Choosing operators to bound an observable: 6 electrons in 5 orbitals of the anion [CH2-]C=O

The anion C₂H₃O⁻ (SMILES [CH2-]C=O, with its heavy atoms numbered from the left). Bond lengths in Å: C1–C2 1.35; C2–O 1.26; C1–H4 1.08. We keep 6 electrons in 5 localized RHF/cc-pVDZ orbitals, and freeze the other 18. Filled in the mean field: 1 = σ(C1–H4), 2 = π(C2–O), 3 = π(C1–C2). Empty: 4 = π*(C1–C2–O), 5 = σ*(C1–H4).

Let a_p and b_p remove an up and a down electron from orbital p, and E_pq = a_p†a_q + b_p†b_q. Then H = Σ h_pq E_pq + ½ Σ (pq|rs) (E_pq E_rs − δ_qr E_ps) is defined by these rounded integrals, with h_pq = h_qp and (pq|rs) = (qp|rs) = (rs|pq). Any others are set to zero. That can drop small repulsion integrals. With that and the rounding, this H is only a model of the active space. Energies are in millihartree.
h11 = −2312, h22 = −1796, h33 = −1870, h44 = −1538, h55 = −1444, h15 = −187, h23 = −62, h24 = 28, h34 = −83
(11|11) = 684, (11|22) = 212, (11|33) = 401, (11|44) = 323, (11|55) = 634, (22|22) = 647, (22|33) = 266, (22|44) = 415, (22|55) = 212, (33|33) = 457, (33|44) = 408, (33|55) = 411, (44|44) = 496, (44|55) = 333, (55|55) = 641
(13|13) = 25, (14|14) = 14, (15|15) = 151, (23|23) = 12, (24|24) = 89, (34|34) = 98, (35|35) = 17, (45|45) = 11
(11|15) = 2, (11|23) = −18, (11|24) = −36, (11|34) = 94, (22|15) = 18, (22|24) = 123, (22|34) = −74, (33|15) = 83, (33|24) = −55, (33|34) = 43, (44|15) = 63, (44|23) = 23, (44|24) = −31, (44|34) = −53, (55|15) = 9, (55|23) = −17, (55|24) = −39, (55|34) = 96
(12|13) = −5, (12|14) = −3, (12|35) = −3, (12|45) = −2, (13|14) = 18, (13|25) = −3, (13|35) = 17, (13|45) = 14, (14|25) = −2, (14|35) = 12, (14|45) = 11, (15|23) = −5, (15|24) = −14, (15|34) = 31, (23|24) = −18, (23|34) = −28, (24|34) = 2, (25|35) = −3, (25|45) = −2, (35|45) = 13

E₀ is the lowest energy of this finite-basis H for 6 electrons with total spin 0. ⟨H⟩ is linear in the moments γ_pq = ⟨E_pq⟩ and Γ(pq|rs) = ⟨E_pq E_rs⟩ − δ_qr γ_ps, the spin-free one- and two-electron reduced density matrices (RDMs). As H is real, we can take the state to be real, with γ_pq = γ_qp and Γ(pq|rs) = Γ(rs|pq) = Γ(qp|sr). Minimizing ⟨H⟩ over all values of the moments that meet a chosen set of necessary conditions is a semidefinite program, and gives a lower bound (the variational 2-RDM method, or bootstrap).

Our operators are the excitations E_pq, the triplet excitations M_pq = √6 b_p†a_q, the singlet pairs S_pq = b_q a_p + b_p a_q, the triplet pairs T_pq = √6 a_q a_p, the hole pairs S† and T†, and c_p = √2 a_p and c†. The square roots only clear fractions. Averaging a state over all directions of its spin leaves γ and Γ unchanged, so we always do so, for trial states too. Then γ and Γ determine the averages of our operators' products. Normal ordering gives
⟨E_pq†E_rs⟩ = δ_pr γ_qs + Γ(qp|rs)
⟨S_pq†S_rs⟩ = Γ(pr|qs) + Γ(ps|qr)
⟨T_pq†T_rs⟩ = Γ(pr|qs) − Γ(ps|qr)
For holes, add 2δ_pq w_rs + 2δ_rs w_pq − δ_ps w_rq − δ_rq w_ps to each Γ(pq|rs), where w = δ − γ.

The N-representability conditions that we impose are:
- Sum rules, two for the number of electrons and one for the total spin: Σ γ_pp = 6, Σ_r Γ(pq|rr) = 5γ_pq and Σ_r Γ(pr|rq) = −γ_pq.
- Box bounds: 0 ≤ γ_pp ≤ 2, 0 ≤ Γ(pp|qq) ≤ 4, and any other γ is within ±1 and Γ within ±2.
- ⟨A†A⟩ ≥ 0 for each single operator A above.
- The square O†O has ⟨O†O⟩ ≥ 0 for every real combination O of the operators in a chosen basis, so that their moment matrix ⟨A†B⟩ is positive semidefinite. It has a block for each type of operator, and the constant 1 counts as type E. Complete blocks give the P (S, T), Q (S†, T†) and G (E, M) conditions.

This H is small enough to diagonalize, so we do that first. To make a trial state, we take the main kets of the exact lowest state, and optimize and round their amplitudes. This trial state, which we don't normalize, gives an upper bound. In its kets, pq creates the singlet pair a_p†b_q† + a_q†b_p†, and pp creates a_p†b_p†.
ψ = 500|11 22 33⟩ − 57|11 22 44⟩ − 42|22 33 55⟩ − 38|11 33 44⟩ − 10|11 22 34⟩ − 7|11 24 33⟩ + 7|13 22 45⟩ − 5|11 22 55⟩ − 5|11 23 44⟩ + 5|22 44 55⟩ − 4|15 22 34⟩ + 4|15 24 33⟩ − 3|22 33 44⟩ + 3|33 44 55⟩
Its energy is U ≈ −6759.408, and its correlation energy, counted from its first ket, is 33. The orbitals hold 1.98, 1.99, 1.97, 0.04 and 0.02 electrons. By the gap we mean U minus the lower bound, and by a gain or loss a rise or fall of the lower bound. We also solve with complete blocks beforehand, and use that bound and E₀ to judge our progress and decide when to stop.

We want to bound X = 0.5Γ(44|44) in the lowest state with this number and spin. It is the probability that orbital 4 holds two electrons, and is 0.0186 in ψ. That lowest state has ⟨H⟩ ≤ U, so we add that to the conditions, and find the least and the greatest X that they allow. We start from 50 operators, and drop 8 that add little to the energy's bound. That gives this basis:
Block M: all but M12 and M22
Block S†: all but S25†
Block T: T12, T13, T14, T35, T45

We first find the interval that complete blocks allow, so that we can stop if ours gets nearly as narrow. At each step we look for single operators or groups of up to three that would rule out the solution at either end, and shortlist them by cheap estimates that use ψ. We try each candidate by solving for both ends again, and keep the one that narrows the interval most per operator. Those that we show or work through are picked afterwards: the winner, the best for each end and for the energy, and a sample that favours the better ones. We give each with the lowest eigenvalue that its block would have at each end's solution, and with what it would gain for the energy's own lower bound. The ends are rounded outwards, and their rises and falls follow from the rounded ends. Choices are made before rounding, and ties or very near ties are broken arbitrarily. Gains, losses and computed bounds follow from the rounded gaps, so a very small gain or loss shows as zero. Moments, matrix entries, weights and other diagnostics are each rounded from unrounded values, so they can disagree in the last digits, or show as zero when small. Numbers are computed in floating point unless they are called proved. Proved bounds are also rounded outwards, and the proof rounds U up. By the minimizer we mean the optimal moments, taken near their analytic centre if they aren't unique.

Step 1. Now 0.000 ≤ X ≤ 0.172, and the gap is 25.18. We try 10 candidates, and show 6.
The solution with the greatest X has γ44 = 0.37 (0.04 in ψ) and Γ(11|34) = −0.38 (−0.07 in ψ; coefficient 188 in ⟨H⟩, counting every term with this moment). For A = T13† and B = T14†,
⟨A†A⟩ = 6 − 3γ11 − 3γ33 + Γ(11|33) − Γ(13|31) = 0.03
⟨A†B⟩ = −3γ34 + Γ(11|34) − Γ(13|41) = −0.51, ⟨B†B⟩ = 6 − 3γ11 − 3γ44 + Γ(11|44) − Γ(14|41) = 0.09
So O = A + 0.9B has ⟨O†O⟩ = −0.82, against 0.037 in ψ.
add | eigenvalue at the least X | at the greatest | rise of the least X | fall of the greatest | gain for the energy
E11, E22, E34 | −0.062 | −0.37 | 0.000 | 0.048 | 0.04
M12 | −0.0079 | −0.051 | 0.000 | 0.003 | 0.18
S33, S44 | −0.058 | 0.47 | 0.000 | 0.000 | 0.00
T25 | −0.017 | −0.18 | 0.000 | 0.008 | 0.02
T13†, T14† | −0.032 | −0.45 | 0.000 | 0.059 | 0.02
T23†, T24† | −0.20 | −0.70 | 0.000 | 0.075 | 1.10
We keep T23† and T24†.

Step 2. Now 0.0000 ≤ X ≤ 0.0963, and the gap is 24.08. We try 13 candidates, and show 8.
The solution with the greatest X has γ44 = 0.20 (0.04 in ψ) and γ55 = 0.047 (0.016 in ψ). For A = T15† and B = T24†,
⟨A†A⟩ = 6 − 3γ11 − 3γ55 + Γ(11|55) − Γ(15|51) = 0
⟨A†B⟩ = Γ(12|54) − Γ(14|52) = 0.0056, ⟨B†B⟩ = 6 − 3γ22 − 3γ44 + Γ(22|44) − Γ(24|42) = 0.002
So O = A − 0.8B has ⟨O†O⟩ = −0.0077, against 0.0014 in ψ.
add | at the least | at the greatest | rise | fall | energy
E15, E34, E43 | −0.061 | −0.18 | 0.0000 | 0.0192 | 6.67
E15, E43 | 0.0015 | −0.077 | 0.0000 | 0.0073 | 3.57
E15, E43, E51 | −0.056 | −0.12 | 0.0000 | 0.0234 | 9.55
M12 | −0.0016 | −0.0022 | 0.0000 | 0.0001 | 0.03
S22, S33, S44 | −0.090 | 0.067 | 0.0003 | 0.0000 | 0.00
S33, S44 | −0.061 | 0.12 | 0.0000 | 0.0000 | 0.00
T12†, T13†, T45† | −0.067 | −0.021 | 0.0000 | 0.0012 | 0.05
T15† | −0.0063 | −0.0048 | 0.0000 | 0.0001 | 0.00
We keep E15, E43 and E51.

Step 3. Now 0.0000 ≤ X ≤ 0.0729, and the gap is 14.53. We try 21 candidates, and show 4.
The solution with the greatest X has Γ(15|24) = 0.39 (0.03 in ψ; coefficient −28 in ⟨H⟩), γ22 = 1.95, γ55 = 0.034, Γ(15|51) = 0.001 and Γ(24|42) = −0.11. For O = E15 − 0.2 E42,
⟨O†O⟩ = [γ55 + Γ(15|51)] + 0.04[γ22 + Γ(24|42)] − 0.4Γ(15|24) = 0.035 + 0.074 − 0.156 = −0.047, against 0.082 in ψ.
add | at the least | at the greatest | rise | fall | energy
E11 | 0.0012 | −0.00012 | 0.0000 | 0.0000 | 0.00
E42 | −0.043 | −0.079 | 0.0000 | 0.0159 | 4.35
S22, S33, S44 | −0.092 | 0.045 | 0.0018 | 0.0000 | 0.93
T12†, T25†, T45† | −0.061 | −0.043 | 0.0000 | 0.0033 | 0.72
We keep E42, which moves an electron from π(C2–O) to π*(C1–C2–O).

Step 4. Now 0.0000 ≤ X ≤ 0.0570, and the gap is 10.18. We try 22 candidates, and show 8.
The solution with the greatest X has Γ(15|43) = −0.044 (0.01 in ψ; coefficient 62 in ⟨H⟩), Γ(34|34) = −0.39 (−0.22 in ψ; coefficient 98 in ⟨H⟩), γ33 = 1.90, γ44 = 0.134, γ55 = 0.031, Γ(15|34) = −0.11, Γ(15|51) = 0.001 and Γ(34|43) = −0.033. For O = E15 + E34 + 0.3 E43,
⟨O†O⟩ = [γ55 + Γ(15|51)] + [γ44 + Γ(34|43)] + 0.09[γ33 + Γ(34|43)] + 2Γ(15|43) + 0.6Γ(15|34) + 0.6Γ(34|34) = 0.032 + 0.101 + 0.168 − 0.088 − 0.066 − 0.234 = −0.087, against 0.076 in ψ.
add | at the least | at the greatest | rise | fall | energy
1 | 0.0005 | −0.000084 | 0.0000 | 0.0000 | 0.00
E11 | 0.0005 | −0.000070 | 0.0000 | 0.0000 | 0.00
E21, E35, E45 | −0.0071 | −0.011 | 0.0000 | 0.0005 | 0.09
E23 | −0.016 | −0.0046 | 0.0000 | 0.0006 | 0.10
E34 | −0.060 | −0.075 | 0.0000 | 0.0063 | 1.72
S22, S33, S44 | −0.092 | 0.016 | 0.0036 | 0.0000 | 2.25
T15† | −0.013 | −0.0049 | 0.0000 | 0.0001 | 0.04
T34† | −0.048 | −0.026 | 0.0000 | 0.0012 | 0.43
We keep E34, which moves an electron from π*(C1–C2–O) to π(C1–C2).

Step 5. Now 0.0000 ≤ X ≤ 0.0507, and the gap is 8.46. We try 20 candidates, and show 10.
The solution with the least X has Γ(44|44) = 0 (0.04 in ψ), Γ(22|22) = 1.96, Γ(23|23) = 0.02, Γ(24|24) = −0.17, Γ(33|33) = 1.94 and Γ(34|34) = −0.24. For O = S44 + 0.1 S22 + 0.1 S33,
⟨O†O⟩ = 2Γ(44|44) + 0.02Γ(22|22) + 0.02Γ(33|33) + 0.4Γ(24|24) + 0.4Γ(34|34) + 0.04Γ(23|23) = 0.000 + 0.039 + 0.039 − 0.068 − 0.096 + 0.001 = −0.085, against 0.0055 in ψ.
add | at the least | at the greatest | rise | fall | energy
1 | 0.0005 | −0.000080 | 0.0000 | 0.0000 | 0.01
E11 | 0.0003 | −0.00012 | 0.0000 | 0.0000 | 0.01
E22 | 0.0007 | −0.000019 | 0.0000 | 0.0000 | 0.00
E23 | −0.010 | −0.0038 | 0.0000 | 0.0003 | 0.07
E24 | −0.049 | −0.022 | 0.0000 | 0.0014 | 0.92
E32 | −0.00038 | −0.0033 | 0.0000 | 0.0003 | 0.01
S11, S55 | −0.065 | −0.014 | 0.0000 | 0.0004 | 1.93
S22, S33, S44 | −0.084 | 0.011 | 0.0043 | 0.0000 | 2.09
S22, S44 | −0.028 | 0.15 | 0.0000 | 0.0000 | 0.00
S25† | −0.000028 | −0.00016 | 0.0000 | 0.0000 | 0.00
We keep S22, S33 and S44.

Step 6. Now 0.0043 ≤ X ≤ 0.0507, and the gap is 6.37. We try 25 candidates, and show 9.
The solution with the least X has Γ(44|44) = 0.0087 (0.037 in ψ), Γ(34|44) = 0.0093 (0.004 in ψ; coefficient −106 in ⟨H⟩), Γ(33|33) = 1.98, Γ(33|34) = −0.02, Γ(33|44) = 0.016, Γ(34|34) = −0.10 and Γ(34|43) = −0.007. For O = S44 − 0.9 S34 + 0.04 S33,
⟨O†O⟩ = 2Γ(44|44) + 0.81[Γ(33|44) + Γ(34|43)] + 0.0032Γ(33|33) − 3.6Γ(34|44) + 0.16Γ(34|34) − 0.144Γ(33|34) = 0.0174 + 0.0073 + 0.0063 − 0.0335 − 0.0160 + 0.0029 = −0.0156, against 0.048 in ψ.
add | at the least | at the greatest | rise | fall | energy
E11 | −0.000009 | −0.00012 | 0.0000 | 0.0000 | 0.01
E24 | −0.014 | −0.022 | 0.0003 | 0.0014 | 0.45
E32 | −0.0014 | −0.0033 | 0.0000 | 0.0003 | 0.09
E35, E45 | −0.0035 | 0 | 0.0000 | 0.0000 | 0.00
S11, S55 | −0.031 | −0.049 | 0.0010 | 0.0027 | 1.19
S24 | −0.00045 | 0.010 | 0.0000 | 0.0000 | 0.01
S34 | −0.013 | 0.0078 | 0.0008 | 0.0000 | 0.29
S55 | −0.0014 | −0.022 | 0.0001 | 0.0004 | 0.23
S25† | −0.0014 | −0.00016 | 0.0000 | 0.0000 | 0.01
We keep S11 and S55.

Step 7. Now 0.0053 ≤ X ≤ 0.0480, and the gap is 5.18. We try 22 candidates, and show 7.
The solution with the greatest X has Γ(13|45) = −0.043 (−0.014 in ψ; coefficient 28 in ⟨H⟩), Γ(13|25) = 0.016 (0.000 in ψ; coefficient −6 in ⟨H⟩), Γ(45|54) = −0.011 (0.001 in ψ; coefficient 11 in ⟨H⟩), γ11 = 1.976, γ55 = 0.024, Γ(13|31) = −1.909, Γ(25|52) = −0.019 and Γ(25|54) = 0.004. For O = E45 − 0.6 E25 + 0.6 E31,
⟨O†O⟩ = [γ55 + Γ(45|54)] + 0.36[γ55 + Γ(25|52)] + 0.36[γ11 + Γ(13|31)] − 1.2Γ(25|54) + 1.2Γ(13|45) − 0.72Γ(13|25) = 0.013 + 0.002 + 0.024 − 0.005 − 0.052 − 0.012 = −0.030, against 0.010 in ψ.
add | at the least | at the greatest | rise | fall | energy
E24 | −0.016 | −0.032 | 0.0004 | 0.0021 | 0.60
E25, E31, E45 | −0.0092 | −0.016 | 0.0004 | 0.0010 | 0.32
E31, E45 | −0.0090 | −0.010 | 0.0003 | 0.0006 | 0.26
E55 | −0.00014 | −0.00016 | 0.0000 | 0.0001 | 0.07
S15 | −0.0074 | −0.0048 | 0.0002 | 0.0003 | 0.19
S34 | −0.0066 | −0.012 | 0.0006 | 0.0003 | 0.06
S25† | −0.0013 | −0.00069 | 0.0000 | 0.0000 | 0.00
We keep E24, which moves an electron from π*(C1–C2–O) to π(C2–O).

Step 8. Now 0.0057 ≤ X ≤ 0.0459, and the gap is 4.58. We try 24 candidates, and show 7.
The solution with the least X has Γ(13|31) = −1.971 (−1.955 in ψ; coefficient 25 in ⟨H⟩), Γ(13|45) = −0.020 (−0.014 in ψ; coefficient 28 in ⟨H⟩), γ11 = 1.980, γ55 = 0.020 and Γ(45|54) = −0.005. For O = E31 + 0.8 E45,
⟨O†O⟩ = [γ11 + Γ(13|31)] + 0.64[γ55 + Γ(45|54)] + 1.6Γ(13|45) = 0.0090 + 0.0096 − 0.0320 = −0.0134, against 0.017 in ψ.
add | at the least | at the greatest | rise | fall | energy
E22, E33 | −0.0023 | −0.012 | 0.0002 | 0.0025 | 0.40
E22, E33, E44 | −0.0050 | −0.014 | 0.0004 | 0.0037 | 0.69
E31, E45 | −0.0089 | −0.010 | 0.0004 | 0.0007 | 0.23
E55 | −0.0012 | −0.00021 | 0.0000 | 0.0001 | 0.07
M12 | −0.0026 | −0.00031 | 0.0000 | 0.0000 | 0.01
S24 | −0.0017 | −0.000001 | 0.0001 | 0.0000 | 0.03
S34 | −0.0069 | −0.0074 | 0.0006 | 0.0002 | 0.07
We keep E22, E33 and E44.

Step 9. Now 0.0061 ≤ X ≤ 0.0422, and the gap is 3.89. We try 19 candidates, and show 9.
The solution with the greatest X has γ33 = 1.933 (1.97 in ψ), Γ(13|45) = −0.045 (−0.014 in ψ; coefficient 28 in ⟨H⟩), γ44 = 0.091, Γ(13|31) = −1.920 and Γ(45|54) = −0.009. For O = E13 + 0.5 E54,
⟨O†O⟩ = [γ33 + Γ(13|31)] + 0.25[γ44 + Γ(45|54)] + Γ(13|45) = 0.0130 + 0.0205 − 0.0450 = −0.0115, against 0.013 in ψ.
add | at the least | at the greatest | rise | fall | energy
1 | −0.0018 | −0.0014 | 0.0016 | 0.0021 | 0.95
E13, E54 | −0.0058 | −0.0089 | 0.0003 | 0.0007 | 0.24
E55 | −0.0037 | −0.00062 | 0.0003 | 0.0001 | 0.08
M12 | −0.0021 | −0.0013 | 0.0000 | 0.0001 | 0.01
S34 | −0.0053 | −0.011 | 0.0005 | 0.0003 | 0.06
S25† | −0.00094 | −0.00087 | 0.0000 | 0.0000 | 0.02
T14†, T25†, T35† | −0.013 | −0.0010 | 0.0003 | 0.0000 | 0.10
T15† | −0.0023 | −0.0086 | 0.0000 | 0.0001 | 0.01
T15†, T34† | −0.0061 | −0.016 | 0.0001 | 0.0004 | 0.05
We keep the constant.

Step 10. Now 0.0077 ≤ X ≤ 0.0401, and the gap is 2.944. We try 19 candidates, and show 9.
The solution with the greatest X has γ44 = 0.08 (0.04 in ψ). For A = T15† and B = T34†,
⟨A†A⟩ = 6 − 3γ11 − 3γ55 + Γ(11|55) − Γ(15|51) = 0
⟨A†B⟩ = Γ(13|54) − Γ(14|53) = −0.013, ⟨B†B⟩ = 6 − 3γ33 − 3γ44 + Γ(33|44) − Γ(34|43) = 0
So O = A + B has ⟨O†O⟩ = −0.026, against 0.0005 in ψ.
add | at the least | at the greatest | rise | fall | energy
E13, E31, E45 | −0.013 | −0.015 | 0.0010 | 0.0029 | 0.568
E23 | −0.00021 | −0.0017 | 0.0000 | 0.0001 | 0.006
E31, E45 | −0.011 | −0.014 | 0.0010 | 0.0027 | 0.533
E32 | −0.00026 | −0.00089 | 0.0001 | 0.0001 | 0.022
S15 | −0.0025 | −0.0010 | 0.0000 | 0.0000 | 0.000
T14†, T35† | −0.0093 | 0 | 0.0002 | 0.0000 | 0.009
T15† | −0.0057 | −0.010 | 0.0000 | 0.0001 | 0.014
T15†, T34† | −0.0057 | −0.017 | 0.0001 | 0.0003 | 0.030
T34† | −0.0015 | −0.00042 | 0.0001 | 0.0001 | 0.011
We keep E31 and E45.

Step 11. Now 0.0087 ≤ X ≤ 0.0374, and the gap is 2.411. We try 21 candidates, and show 8.
The solution with the greatest X has Γ(14|41) = −0.073 (−0.040 in ψ; coefficient 14 in ⟨H⟩) and Γ(14|53) = 0.012 (0.000 in ψ; coefficient 24 in ⟨H⟩). For A = E35, B = E14 and C = E54,
⟨A†A⟩ = γ55 + Γ(35|53) = 0.005
⟨A†B⟩ = Γ(14|53) = 0.0122, ⟨B†B⟩ = γ44 + Γ(14|41) = 0.006
⟨A†C⟩ = Γ(35|45) = −0.010, ⟨B†C⟩ = Γ(14|45) = 0.002, ⟨C†C⟩ = γ44 + Γ(45|54) = 0.07
So O = A − 0.9B + 0.1C has ⟨O†O⟩ = −0.014, against 0.0010 in ψ.
add | at the least | at the greatest | rise | fall | energy
E13 | −0.000007 | −0.0030 | 0.0000 | 0.0002 | 0.035
E14, E35, E54 | −0.0047 | −0.010 | 0.0001 | 0.0009 | 0.164
E25 | −0.0023 | −0.0028 | 0.0000 | 0.0001 | 0.024
E55 | −0.00051 | −0.00023 | 0.0000 | 0.0000 | 0.007
S23 | −0.0014 | −0.0032 | 0.0001 | 0.0002 | 0.089
S34 | −0.0029 | −0.015 | 0.0001 | 0.0007 | 0.114
T15† | −0.010 | −0.013 | 0.0000 | 0.0003 | 0.076
T15†, T34† | −0.016 | −0.028 | 0.0003 | 0.0010 | 0.218
We keep S34, which takes a singlet pair from π(C1–C2) and π*(C1–C2–O).

We have added 20 operators. We stop here to keep the program small. A greedy search for the energy's bound, in which we allow larger groups, would have added the constant, E11, E15, E22, E23, E24, E31, E34, E42, E43, E44, E45, E51, E55, S11, S23, S33, S34, S44 and S55 instead.
basis | least X | greatest X | energy's gap
chosen for X | 0.0088 | 0.0367 | 2.297
chosen for the energy | 0.0077 | 0.0363 | 2.184
complete | 0.0105 | 0.0325 | 1.401

For a proof, we bound H + fX from below with our basis, where 1/|f| is about the multiplier of the energy condition at each end. The certificates, rounded to rational numbers and verified in exact arithmetic, prove that in every state with this number and spin:
⟨H⟩ + 510X ≥ −6754.905, so ⟨H⟩ ≤ −6759.407 gives X ≥ 0.0088.
⟨H⟩ − 240X ≥ −6768.209, so ⟨H⟩ ≤ −6759.407 gives X ≤ 0.0367.
So we have proved 0.0088 ≤ X ≤ 0.0367 in the lowest state of this H with this number and spin. The exact state from our earlier diagonalization has X ≈ 0.0191.